Anisotropic chiral Rabi model with a cross-Kerr term: which of two sectors lies lower

A doublet (σz = ±1, σ₊ = σ₋† = |↑⟩⟨↓|) couples to untruncated oscillators a and b. In units of a's quantum,
H = a†a + 1.5b†b + σz + 0.05a†a b†b + 0.2(aσ₊ + a†σ₋) + (b†σ₊ + bσ₋).
E₁ is the lowest energy among the states that H connects to |0,0,↓⟩ (no quanta in a, none in b), and E₂ the same for |0,1,↓⟩. Enclose E₂ − E₁.

Bounds, which may include a small safety margin, are rounded outwards (lower ones down, upper ones up), and pivots are rounded down. Gaps come from the printed numbers.

First sector. aσ₊ annihilates |0,0,↓⟩, and b†σ₊ and a†σ₋ alternately generate |0,0,↓⟩, |0,1,↑⟩, |1,1,↓⟩, |1,2,↑⟩, |2,2,↓⟩, …. In this chain d(n) = ⟨n|H|n⟩ and β(n) = ⟨n−1|H|n⟩², counting sites from 0.
|j,j,↓⟩: d(2j) = j + 1.5j − 1 + 0.05j² = 0.05j² + 2.5j − 1, β(2j) = 0.04j.
|j,j+1,↑⟩: d(2j+1) = j + 1.5(j+1) + 1 + 0.05j(j+1) = 0.05j² + 2.55j + 2.5, β(2j+1) = j+1.
Thus d = −1, 2.5, 1.55, 5.1, 4.2, 7.8, 6.95, 10.6, … and β = 0, 1, 0.04, 2, 0.08, 3, 0.12, 4, ….

Second sector. aσ₊ annihilates |0,1,↓⟩, and b†σ₊ and a†σ₋ alternately generate |0,1,↓⟩, |0,2,↑⟩, |1,2,↓⟩, |1,3,↑⟩, |2,3,↓⟩, ….
|j,j+1,↓⟩: d(2j) = j + 1.5(j+1) − 1 + 0.05j(j+1) = 0.05j² + 2.55j + 0.5, β(2j) = 0.04j.
|j,j+2,↑⟩: d(2j+1) = j + 1.5(j+2) + 1 + 0.05j(j+2) = 0.05j² + 2.6j + 4, β(2j+1) = j+2.
Thus d = 0.5, 4, 3.1, 6.65, 5.8, 9.4, 8.6, 12.25, … and β = 0, 2, 0.04, 3, 0.08, 4, 0.12, 5, ….

In the first sector, ψ = (50, −13, 1) has Σψ² = 2670 and Σdψ² = −2500 + 422.5 + 1.55 = −2075.95, and the links subtract 2(650√1 + 13√0.04) ≥ 1305.2, so ⟨H⟩ ≤ (−2075.95 − 1305.2)/2670 ≤ −1.266. For any weight q > 0, a link can lower the energy by at most qψ(n)² + (β/q)ψ(n−1)², by a completed square. So H ≥ diag R, with R(n) = d(n) − q(n) − β(n+1)/q(n+1) and q(0) = 0. In the second sector, q(2j) = 2j and q(2j+1) = 2(j+2) give
R(2j) = 0.05j² + 2.55j + 0.5 − 2j − 0.5 = 0.05j² + 0.55j,
R(2j+1) = 0.05j² + 2.6j + 4 − 2(j+2) − 0.02 = 0.05j² + 0.6j − 0.02.
Beyond site 3, R(n) ≥ R(4) = 1.3 ≥ x = −0.003, so there the pivots of H − x, eliminated inwards by p(n) = d(n) − x − β(n+1)/p(n+1), are at least q(n). From q(4) = 4, rounding down:
p(3): 6.653 − 0.08/4 → 6.633
p(2): 3.103 − 3/6.633 → 2.65
p(1): 4.003 − 0.04/2.65 → 3.987
p(0): 0.503 − 2/3.987 → 0.001
All are positive, so E₂ ≥ −0.003 > −1.266 ≥ E₁.

Conversely, for E₂, ψ = (50, −18, 1) has Σψ² = 2825 and Σdψ² = 1250 + 1296 + 3.1 = 2549.1, and the links subtract 2(900√2 + 18√0.04) ≥ 2552.7, so ⟨H⟩ ≤ (2549.1 − 2552.7)/2825 ≤ −0.001. For E₁, q(2j) = 2j and q(2j+1) = 2(j+1) give
R(2j) = 0.05j² + 2.5j − 1 − 2j − 0.5 = 0.05j² + 0.5j − 1.5,
R(2j+1) = 0.05j² + 2.55j + 2.5 − 2(j+1) − 0.02 = 0.05j² + 0.55j + 0.48.
Beyond site 3, R(n) ≥ R(4) = −0.3 ≥ x = −1.268, and from q(4) = 4:
p(3): 6.368 − 0.08/4 → 6.348
p(2): 2.818 − 2/6.348 → 2.502
p(1): 3.768 − 0.04/2.502 → 3.752
p(0): 0.268 − 1/3.752 → 0.001
Hence 1.263 ≤ E₂ − E₁ ≤ −0.001 + 1.268 = 1.267.

With more digits, and the two gaps' sum relative to the splitting of about 1.26:
last site kept | E₁ | E₂ | both gaps/splitting | decided | time
1 | [−1.2669, −1.2655] | [−0.0023, 0.0001] | 0.0030 | yes | 6 ms
2 | [−1.26671, −1.26650] | [−0.00172, −0.00143] | 4.0e-4 | yes | 5 ms
3 | [−1.26662178, −1.26662135] | [−0.00168261, −0.00168173] | 1.0e-6 | yes | 5 ms
So 1.2649387 ≤ E₂ − E₁ ≤ 1.2649401 from the last row, against 1.5 without the coupling. The last row's upper states have ⟨a†a⟩ ≈ 4.45e-4, ⟨b†b⟩ ≈ 0.0668 and ⟨σz⟩ ≈ −0.867, against ⟨a†a⟩ ≈ 6.79e-4, ⟨b†b⟩ ≈ 1.11 and ⟨σz⟩ ≈ −0.777 (uncertified).

With the couplings scaled by λ:
λ | E₂ − E₁
0.25 | [1.48, 1.49]
0.5 | [1.43, 1.44]
0.75 | [1.35, 1.36]
1 | [1.26, 1.27]
1.25 | [1.16, 1.17]
1.5 | [1.05, 1.06]
2 | [0.828, 0.829]